Chiral XY chain in the potential 1.5(1 − cos x) + 0.2(1 − cos 2x)

An infinite classical chain has planar spins at angles xᵢ, and H = Σ [W(xᵢ₊₁ − xᵢ) + V(xᵢ)], with W(d) = 1 − cos(d − a) and V(x) = 1.5(1 − cos x) + 0.2(1 − cos 2x). Bound the least energy per site, E₀, over all configurations and mean twists, for a = 30°, 55°, 100°, 105°, 130° and 160°.

Bounds are rounded outwards (lower ones down, upper ones up). Gaps come from the printed bounds.

Give the link from x to y the energy W(y − x) + (V(x) + V(y))/2 + u(y) − u(x). For any bounded u the last two terms telescope, so the cheapest link bounds E₀ from below. The symmetry (x, y) → (−y, −x) allows an odd u, so take u = Σ bₘ sin mx, with m = 1 to n. A linear program chooses the bₘ, and interval arithmetic on a refined grid, with a bound on the curvature between its points, proves each minimum. By periodicity only |y − x − a| ≤ π matters.

For a = 30°, the trial state, from a search of periodic ones, has every x = 0°. It gives E₀ ≤ 0.13398. With u = 0 a cheapest link runs from about −10° to 10°, and changes sin x by 0.35, which a chain cannot do on average. Percentages are relative to the upper bound.

n | bₘ | lower bound | gap
0 | – | 0.0498 | 63%
1 | 0.5 | 0.13397 | 0.0075%

For a = 55°, the trial state has every x = 0°. It gives E₀ ≤ 0.42643. With u = 0 a cheapest link runs from about −18° to 18°, and changes sin x by 0.62.

n | bₘ | lower bound | gap
0 | – | 0.165 | 61%
1 | 0.82 | 0.42642 | 0.0023%

For a = 100°, the trial state has every x = 0°. It gives E₀ ≤ 1.17365, while states with mean steps of 51.4° and 60° lie 9.6% and 11% higher (such comparisons use unrounded energies, and omit rivals with periods over 7 sites, which can lie closer or slightly lower). With u = 0 a cheapest link runs from about −32° to 32°, and changes sin x by 1.1.

n | bₘ | lower bound | gap
0 | – | 0.531 | 55%
1 | 0.77 | 1.1280 | 3.9%
2 | 0.7758, 0.1031 | 1.17363 | 0.0017%

For a = 105°, the trial state has every x = 0°. It gives E₀ ≤ 1.25882, while states with mean steps of 51.4° and 60° lie 5.7% and 6.7% higher. With u = 0 a cheapest link runs from about −34° to 34°, and changes sin x by 1.1.

n | bₘ | lower bound | gap
0 | – | 0.582 | 54%
1 | 0.7 | 1.1814 | 6.2%
2 | 0.689, 0.137 | 1.25870 | 0.0095%

For a = 130°, the trial state takes x = 33.1°, 180°, 326.9° and repeats 360° further on, a mean step of 120°. It gives E₀ ≤ 1.45677, while states with mean steps of 102.9° and 90° lie 2.1% and 3.8% higher. With u = 0 a cheapest link runs from about −43° to 43°, and changes sin x by 1.4.

n | bₘ | lower bound | gap
0 | – | 0.869 | 40%
1 | 0.43 | 1.3886 | 4.7%
2 | 0.385, 0.064 | 1.45453 | 0.15%

For a = 160°, the trial state takes x = 29.7°, 203.8°, 360°, 516.2°, 690.3°, 792.7°, 1007.3° and repeats 1080° further on, a mean step of 154.3°. It gives E₀ ≤ 1.53093, while states with mean steps of 144° and 180° lie 0.61% and 1.9% higher. With u = 0 a cheapest link runs from about −54° to 54°, and changes sin x by 1.6. A step is skipped if the linear program's unrounded optimum gains under 0.1% on the step before.

n | bₘ | lower bound | gap
0 | – | 1.264 | 17%
1 | 0.15 | 1.4998 | 2.0%
2 | – | gains under 0.1% | –
3 | 0.163, 0.001, −0.013 | 1.5078 | 1.5%
5 | not listed | 1.52464 | 0.41%
8 | not listed | 1.52985 | 0.071%

The lower bounds took 3 s.